Closed-walk bounds for the Kitaev model on a 2/5-depleted square lattice, K = (1, 3, 3, 3)

Spins 1/2, with their three Pauli matrices Γ, sit on an infinite square lattice with 2/5 of its sites removed. Its 2D cell has six sites (A1, A2, B, C1, C2, D), and C2(0,−1) is C2 shifted by (0,−1) cells. Each cell's seven bonds form four symmetry classes:
class 1, K₁ = 1: A1–B, A2–B (making three-site paths)
class 2, K₂ = 3: C1–C2(0,−1) (making dimers)
class 3, K₃ = 3: A1–C1, A2–C2 (making dimers)
class 4, K₄ = 3: A1–D(−1,0), A2–D (making three-site paths)
A site uses a different Γ for each of its bonds in H = Σ K ΓᵢΓⱼ. Bound the ground-state energy per site, e, without assuming a flux sector.

Bounds are rounded outwards (lower ones down, upper ones up). Gaps come from the printed bounds.

Kitaev's mapping turns H into free Majorana fermions with conserved bond signs uᵢⱼ = −uⱼᵢ = ±1. For the best signs, e = −⟨|ε|⟩/2, averaged over the eigenvalues ε of Mᵢⱼ = iKuᵢⱼ. Row sums show |ε| ≤ 7. The moments μₙ = ⟨εⁿ⟩ count closed walks, and odd loops cancel against their reverses. Let w₁ be the mean product of iu around these loops, from −1 (π flux) to 1:
w₁: A1–B–A2–D–A1(1,0)–C1(1,0)–C2(1,−1)–A2(1,−1)–B(1,−1)–A1(1,−1)–D(0,−1)–A2(0,−1)–C2(0,−1)–C1, one 14-site loop a cell
With ΣK² = 19 at A1, 2 at B, 18 at C1 and 18 at D,
  μ₂ = 47/3
  μ₄ = 1291/3
  μ₆ = 39590/3
  μ₈ = 1276099/3
  μ₁₀ = 42328427/3
  μ₁₂ = 1430480854/3
  μ₁₄ = 48981693395/3 + 275562w₁
  μ₁₆ = 1693642282195/3 + 41570496w₁
  μ₁₈ = 59004434016458/3 + 3787402860w₁

Cauchy–Schwarz gives e ≥ −√μ₂/2 ≥ −1.9791. An even polynomial that touches t = |ε| from above at 2 and 11/2 uses more:
  130196 + 46533t² − 1272t⁴ + 16t⁶ − 148500t = (t − 2)²(2t − 11)²(269 + 60t + 4t²) ≥ 0.
Averaging gives 148500⟨|ε|⟩ ≤ 1568927/3 for any flux. So e ≥ −1568927/891000 > −1.7609.

For a trial sector, take u = 1 along each bond as listed. Then w₁ = 1, and this sector has μ₄ = 1291/3 and μ₆ = 39590/3. Hölder's inequality gives e ≤ −√(μ₂³/μ₄)/2 ≤ −1.4946, and polynomials under |ε| of degree 8, 12, 16, 20 and 60 give −1.5994, −1.6302, −1.6449, −1.6536 and −1.6729. An uncertified band sum is −1.6761.

Any even polynomial above |ε| on [0, 7] bounds e from below once every loop is given its worst flux. A linear program picks one of each degree, and Sturm's theorem checks it. The last two columns describe the uncertified optimum.
degree | loop types | e ≥ | relative gap to −1.6729 | touches at t | w₁
2 | 0 | −1.9791 | 18% | 4.0 | –
4 | 0 | −1.8630 | 11% | 3.2, 7.0 | –
6 | 0 | −1.7604 | 5.2% | 1.9, 5.6 | –
8 | 0 | −1.7433 | 4.2% | 1.7, 5.4, 7.0 | –
10 | 0 | −1.7157 | 2.6% | 1.2, 4.2, 5.9 | –
12 | 0 | −1.7099 | 2.2% | 1.1, 4.0, 5.8, 7.0 | –
14 | 1 | −1.6991 | 1.6% | 0.9, 3.3, 5.0, 6.0 | 1
16 | 1 | −1.6966 | 1.4% | 0.9, 3.2, 4.9, 5.9, 7.0 | 1
18 | 1 | −1.6915 | 1.1% | 0.7, 2.7, 4.3, 5.4, 6.0 | 1
20 | 1 | −1.6902 | 1.0% | 0.7, 2.6, 4.1, 5.3, 6.0, 7.0 | 1

The best lower bound is the table's entry for degree 20, from a separate polynomial that isn't printed. So −1.6902 ≤ e ≤ −1.6729. The 0.0173 between the bounds is too wide for this energy argument to fix the sign of w₁.